Bound states of a network with nine attractive vertices and three leads

The wires are AB, AC, AD, BE, DF, EG, EH, FK, GH, GI, IJ, IL, JK of length 1; BC, LM of length 2. Half-infinite leads start at D, G and L. A continuous ψ has the energy ∫ψ′² + Σαψ(vertex)², with α = −3/2 at B, C, G, I and J; α = −1 at H and K; α = −1/2 at F and M; α = 0 at A, D, E and L. Count the levels λ = −κ² below the continuum, and bound them.

Bounds on λ and κ are rounded outwards (lower ones down, upper ones up), and for the supersolution κ coth κℓ is rounded down and κ/sinh κℓ up. Percentages and factors come from the printed bounds, and are rounded up.

For given vertex values, named after the vertices, the least energy is approached with ψ linear on the wires and nearly constant on the leads:

3A² + B² + 2D² + 3E² + 3F²/2 + 3G²/2 + H² + 3I²/2 + J²/2 + K² + 3L²/2 − 2AB − 2AC − 2AD − BC − 2BE − 2DF − 2EG − 2EH − 2FK − 2GH − 2GI − 2IJ − 2IL − 2JK − LM
= 2(D − A/2 − F/2)² + (F − A/2 − K)² + (H − E − G)² + 2(E − B/2 − G)² − (3/2)(G + 2B/3 + 2I/3)² + (1/2)(J − 2I − 2K)² − 2(K + A/4 + I)² + (3/2)(L − 2I/3 − M/3)² − (1/6)(M + 2I)² + (13/6)(I + 3A/13 + 4B/13)² + (235/104)(A − 24B/47 − 104C/235)² + (35/94)(B − 19C/7)² − (223/70)C².

With four negative squares, there are exactly four negative levels.

Cutting every wire at its midpoint lowers all levels, and forcing ψ = 0 at a vertex's neighbours raises the lowest. Either way, each attractive vertex is left at the centre of a star, whose κ solves one equation.

vertex | cut star | pinned star
B | κ[2 tanh(κ/2) + tanh(κ)] = 3/2, κ ≤ 0.935 | unbound: Σ1/ℓ = 5/2 ≥ 3/2
C | κ[tanh(κ/2) + tanh(κ)] = 3/2, κ ≤ 1.133 | unbound: Σ1/ℓ = 3/2 ≥ 3/2
F | κ[2 tanh(κ/2)] = 1/2, κ ≤ 0.723 | unbound: Σ1/ℓ = 2 ≥ 1/2
G | κ[1 + 3 tanh(κ/2)] = 3/2, κ ≤ 0.732 | unbound: Σ1/ℓ = 3 ≥ 3/2
H, K | κ[2 tanh(κ/2)] = 1, κ ≤ 1.044 | unbound: Σ1/ℓ = 2 ≥ 1
I | κ[3 tanh(κ/2)] = 3/2, κ ≤ 1.044 | unbound: Σ1/ℓ = 3 ≥ 3/2
J | κ[2 tanh(κ/2)] = 3/2, κ ≤ 1.307 | unbound: Σ1/ℓ = 2 ≥ 3/2
M | κ[tanh(κ)] = 1/2, κ ≤ 0.772 | unbound: Σ1/ℓ = 1/2 ≥ 1/2

So λ₁ ≥ −1.71. No pinned star binds, though the network does.

For given vertex values, the least energy plus κ²∫ψ² is a quadratic form. Its matrix Q has the diagonal α + κ×(leads) + Σκ coth κℓ and the off-diagonals −κ/sinh κℓ. At κ = 0.96, (κ coth κℓ, κ/sinh κℓ) is (1.289, 0.862) for ℓ = 1; (1.002, 0.288) for ℓ = 2. Rounded down and applied to (5, 7, 8, 7, 7, 22, 13, 11, 30, 60, 45, 9, 6), Q gives

A: 3.867×5 − 0.862×(7 + 8 + 7) = 0.371
B: 2.080×7 − 0.862×(5 + 7) − 0.288×8 = 1.912
C: 0.791×8 − 0.862×5 − 0.288×7 = 0.002
D: 3.538×7 − 0.862×(5 + 22) = 1.492
E: 3.867×7 − 0.862×(7 + 13 + 11) = 0.347
F: 2.078×22 − 0.862×(7 + 45) = 0.892
G: 3.327×13 − 0.862×(7 + 11 + 30) = 1.875
H: 1.578×11 − 0.862×(7 + 13) = 0.118
I: 2.367×30 − 0.862×(13 + 60 + 9) = 0.326
J: 1.078×60 − 0.862×(30 + 45) = 0.03
K: 1.578×45 − 0.862×(22 + 60) = 0.326
L: 3.251×9 − 0.862×30 − 0.288×6 = 1.671
M: 0.502×6 − 0.288×9 = 0.42

Such a positive vector with no negative row (a supersolution) makes Q positive semidefinite, so λ₁ ≥ −0.9216. In general Q has one negative pivot for each level below −κ². Take the pivots from A to M.

At κ = 0.951 they are 3.85, 1.87, 0.460, 3.18, 3.33, 1.83, 3.08, 0.961, 2.02, 0.699, 0.090, 0.312, 0.224, and at 0.95 the negative one is M's −0.13, so −0.9045 ≤ λ₁ ≤ −0.9025.
At κ = 0.783 they are 3.59, 1.52, 0.109, 2.01, 1.38, 1.30, 2.20, −0.420, 2.73, 0.593, 0.099, 1.97, 0.295, and at 0.782 the negative ones are H's −0.56 and L's −4.9, so −0.6131 ≤ λ₂ ≤ −0.6115.
At κ = 0.564 they are 3.31, 1.13, −0.380, 2.93, 3.31, 1.39, 2.10, 0.224, 0.025, −35.4, 0.353, 0.894, 0.010, and at 0.563 the negative ones are C's −0.38, J's −347 and M's −0.0097, so −0.3181 ≤ λ₃ ≤ −0.3169.
At κ = 0.409 they are 3.17, 0.918, −0.745, 2.52, 2.95, 1.23, 1.75, −0.167, 4.21, 0.386, −2.32, 1.89, 0.00039, and at 0.408 the negative ones are C's −0.75, H's −0.17, K's −2.3 and M's −0.00043, so −0.16729 ≤ λ₄ ≤ −0.16646.

Against those upper bounds, κ² of the deepest cut stars overstates the binding energies by at most 90%, a factor of 2.1, a factor of 3.5 and a factor of 6.6, and the supersolution, with κ set just above the numerical ground state's, overstates the first by at most 2.2%.